Closed-walk bounds for the Kitaev model on a partly bond-decorated star lattice, K = (1, 3)

Spins 1/2, with their three Pauli matrices Γ, sit on the infinite star lattice with an extra site on each bond of one kind. Its 2D cell has nine sites (A1 to A6, B1 to B3), and B1(1,0) is B1 shifted by (1,0) cells. Each cell's twelve bonds form two symmetry classes:
class 1, K₁ = 1: A1–A2, A1–A3, A2–A3, A4–A5, A4–A6, A5–A6 (original bonds, making triangles)
class 2, K₂ = 3: A1–B3, A2–B2, A3–B1, A4–B2, A5–B1(1,0), A6–B3(0,1) (making three-site paths)
A site uses a different Γ for each of its bonds in H = Σ K ΓᵢΓⱼ. Bound the ground-state energy per site, e, without assuming a flux sector.

Bounds are rounded outwards (lower ones down, upper ones up), and a tiny safety margin can shift even round values. Gaps come from the printed bounds.

Kitaev's mapping turns H into free Majorana fermions with conserved bond signs uᵢⱼ = −uⱼᵢ = ±1. For the best signs, e = −⟨|ε|⟩/2, averaged over the eigenvalues ε of Mᵢⱼ = iKuᵢⱼ. Row sums show |ε| ≤ 6. The moments μₙ = ⟨εⁿ⟩ count closed walks, and odd loops cancel against their reverses. Let w₁, w₂, w₃, w₄ be the mean product of iu around these loops, from −1 (π flux) to 1:
w₁: A1–A2–B2–A4–A5–B1(1,0)–A3(1,0)–A1(1,0)–B3(1,0)–A6(1,−1)–A4(1,−1)–B2(1,−1)–A2(1,−1)–A3(1,−1)–B1(1,−1)–A5(0,−1)–A6(0,−1)–B3, one 18-site loop a cell
w₂: A1–A3–A2–B2–A4–A5–B1(1,0)–A3(1,0)–A2(1,0)–A1(1,0)–B3(1,0)–A6(1,−1)–A4(1,−1)–B2(1,−1)–A2(1,−1)–A3(1,−1)–B1(1,−1)–A5(0,−1)–A6(0,−1)–B3, six 20-site loops a cell
w₃: A1–A3–A2–B2–A4–A6–A5–B1(1,0)–A3(1,0)–A1(1,0)–B3(1,0)–A6(1,−1)–A4(1,−1)–B2(1,−1)–A2(1,−1)–A3(1,−1)–B1(1,−1)–A5(0,−1)–A6(0,−1)–B3, six 20-site loops a cell
w₄: A1–A2–B2–A4–A5–B1(1,0)–A3(1,0)–A2(1,0)–A1(1,0)–B3(1,0)–A6(1,−1)–A4(1,−1)–B2(1,−1)–A2(1,−1)–A3(1,−1)–B1(1,−1)–A5(0,−1)–A4(0,−1)–A6(0,−1)–B3, three 20-site loops a cell
With ΣK² = 11 at A1 and 18 at B1,
  μ₂ = 40/3
  μ₄ = 268
  μ₆ = 5736
  μ₈ = 127476
  μ₁₀ = 2917080
  μ₁₂ = 68307624
  μ₁₄ = 1628662788
  μ₁₆ = 39386823156
  μ₁₈ = 963261149436 + 2125764w₁
  μ₂₀ = 23770564463448 + 297606960w₁ + 14171760w₂ + 14171760w₃ + 7085880w₄

Cauchy–Schwarz gives e ≥ −√μ₂/2 ≥ −1.8258. An even polynomial that touches t = |ε| from above at 3/2 and 9/2 uses more:
  124659 + 76140t² − 3312t⁴ + 64t⁶ − 186624t = (2t − 3)²(2t − 9)²(171 + 48t + 4t²) ≥ 0.
Averaging gives 186624⟨|ε|⟩ ≤ 619347 for any flux. So e ≥ −206449/124416 > −1.6594.

For a trial sector, take u = 1 along each bond as listed, but −1 on A4–B2, repeated by (1,0) and (1,−2). Then w₁ = 1, w₂ = −1, w₃ = −1 and w₄ = −1, and this sector has μ₄ = 268 and μ₆ = 5736. Hölder's inequality gives e ≤ −√(μ₂³/μ₄)/2 ≤ −1.4869, and polynomials under |ε| of degree 8, 12, 16, 20 and 60 give −1.5367, −1.5686, −1.5858, −1.5892 and −1.6063. An uncertified band sum is −1.6065.

Any even polynomial above |ε| on [0, 6] bounds e from below once every loop is given its worst flux. A linear program picks one of each degree, and Sturm's theorem checks it. The last two columns describe the uncertified optimum.
degree | loop types | e ≥ | relative gap to −1.6063 | touches at t | w₁, w₂, w₃, w₄
2 | 0 | −1.8258 | 14% | 3.7 | –
4 | 0 | −1.7489 | 8.9% | 3.1, 6.0 | –
6 | 0 | −1.6569 | 3.2% | 1.5, 4.6 | –
8 | 0 | −1.6401 | 2.1% | 1.3, 4.5, 6.0 | –
10 | 0 | −1.6195 | 0.82% | 0.9, 4.0, 5.0 | –
12 | 0 | −1.6177 | 0.71% | 0.9, 3.9, 4.9, 6.0 | –
14 | 0 | −1.6150 | 0.54% | 0.8, 3.3, 4.3, 5.0 | –
16 | 0 | −1.6141 | 0.49% | 0.8, 3.0, 4.2, 5.0, 6.0 | –
18 | 1 | −1.6105 | 0.26% | 0.7, 1.8, 3.9, 4.6, 5.1 | 1
20 | 4 | −1.6095 | 0.20% | 0.6, 1.6, 3.8, 4.6, 5.1, 6.0 | 1, −1, −1, −1

The best lower bound is the table's entry for degree 20, from a separate polynomial that isn't printed. So −1.6095 ≤ e ≤ −1.6063. The 0.0032 between the bounds is too wide for this energy argument to fix the sign of w₁, w₂ or w₃. Only w₁, w₂ and w₃ were tested in this way.